A conformal image of the disc, of degree 7

The region is the image of |z| < 1 under f = z + 3z²/8 + z³/4 + 3z⁴/16 + 3z⁵/20 + z⁶/8 + z⁷/14. Bound the lowest eigenvalue λ of the continuum −∇² with a hard wall.

Bounds are rounded outwards (lower ones down, upper ones up). Gaps and percentages come from the printed bounds.

Here f′ = 1 + 3z/4 + 3z²/4 + 3z³/4 + 3z⁴/4 + 3z⁵/4 + z⁶/2. As (1 − z)f′ = 1 − z/4 − z⁶/4 − z⁷/2 has a positive real part, f is close-to-convex and so one-to-one (Kaplan). Pulled back to the disc, with z = r exp(iθ), the problem is −∇²ψ = λ|f′|²ψ. The area is π(1 + 9/32 + 3/16 + 9/64 + 9/80 + 3/32 + 1/28) ≤ 1.85134π, so with j = 2.4048255…, Faber–Krahn gives λ ≥ j²/1.85134 ≥ 3.123. The trial state 1 − r² gives λ ≤ 1/(1/6 + 3/128 + 3/320 + 3/640 + 3/1120 + 3/1792 + 1/2016) ≤ 4.785. The torsion function solves −∇²w₁ = |f′|² term by term:

source | term of w₁ | ∫source×w₁/π
1 | (1 − r²)/4 | 79/448
9r²/16 | 9(1 − r⁴)/256 | 0.03490
9r⁴/16 | (1 − r⁶)/64 | 0.01808
9r⁶/16 | 9(1 − r⁸)/1024 | 0.01112
9r⁸/16 | 9(1 − r¹⁰)/1600 | 0.00756
9r¹⁰/16 | (1 − r¹²)/256 | 0.00548
r¹²/4 | (1 − r¹⁴)/784 | 0.00185
3r/2 × cos θ | 3(r − r³)/16 × cos θ | 321/7168
9r³/8 × cos θ | 3(r − r⁵)/64 × cos θ | 0.01767
9r⁵/8 × cos θ | 3(r − r⁷)/128 × cos θ | 0.01098
9r⁷/8 × cos θ | 9(r − r⁹)/640 × cos θ | 0.00752
9r⁹/8 × cos θ | 3(r − r¹¹)/320 × cos θ | 0.00548
3r¹¹/4 × cos θ | (r − r¹³)/224 × cos θ | 0.00278
3r²/2 × cos 2θ | (r² − r⁴)/8 × cos 2θ | 29/1792
9r⁴/8 × cos 2θ | 9(r² − r⁶)/256 × cos 2θ | 0.00754
9r⁶/8 × cos 2θ | 3(r² − r⁸)/160 × cos 2θ | 0.00515
9r⁸/8 × cos 2θ | 3(r² − r¹⁰)/256 × cos 2θ | 0.00375
3r¹⁰/4 × cos 2θ | 3(r² − r¹²)/560 × cos 2θ | 0.00190
3r³/2 × cos 3θ | 3(r³ − r⁵)/32 × cos 3θ | 0.00716
9r⁵/8 × cos 3θ | 9(r³ − r⁷)/320 × cos 3θ | 0.00366
9r⁷/8 × cos 3θ | (r³ − r⁹)/64 × cos 3θ | 0.00265
3r⁹/4 × cos 3θ | 3(r³ − r¹¹)/448 × cos 3θ | 0.00134
3r⁴/2 × cos 4θ | 3(r⁴ − r⁶)/40 × cos 4θ | 0.00338
9r⁶/8 × cos 4θ | 3(r⁴ − r⁸)/128 × cos 4θ | 0.00183
3r⁸/4 × cos 4θ | (r⁴ − r¹⁰)/112 × cos 4θ | 0.00092
3r⁵/2 × cos 5θ | (r⁵ − r⁷)/16 × cos 5θ | 11/7168
3r⁷/4 × cos 5θ | 3(r⁵ − r⁹)/224 × cos 5θ | 0.00058
r⁶ × cos 6θ | (r⁶ − r⁸)/28 × cos 6θ | 1/3136

The last column adds up to m₁ ≤ 0.40244. The disc with the same torsional rigidity πm₁ has a lower level (Kohler-Jobin), so λ ≥ j²/√(8m₁) ≥ 3.2230. Iterate −∇²wₙ₊₁ = |f′|²wₙ exactly, with mₙ = ∫|f′|²wₙ/π and m₀ = area/π. Then wₙ has the energy m₂ₙ₋₁/m₂ₙ, an upper bound, and the variance m₂ₙ₋₂/m₂ₙ − (m₂ₙ₋₁/m₂ₙ)². From below, Payne–Rayner's (∫ψ)² ≥ (4π/λ)∫ψ² gives λ²ⁿ⁺¹ ≥ 4/m₂ₙ, and Temple can use λ₂ ≥ 6.24, twice Faber–Krahn's bound (Krahn–Szegő).

n | m₂ₙ₋₁ | m₂ₙ | variance | Payne–Rayner | Temple | upper | Temple's gap/upper | time so far
1 | 0.4024339 | 0.1178527 | 4.05 | 3.2377 | 1.981 | 3.415 | 42% | 4 ms
2 | 0.03567759 | 0.01086211 | 0.061 | 3.2600 | 3.263 | 3.2846 | 0.66% | 30 ms
3 | 0.003310642 | 0.001009275 | 0.00246 | 3.2659 | 3.27938 | 3.28022 | 0.026% | 0.1 s

The best mixtures of the first two, three and four iterates put λ in [3.270, 3.281], [3.279962, 3.280017] and [3.280004, 3.280006]. Against the last upper bound, Faber–Krahn is 4.8% too low, and Kohler-Jobin 1.7%.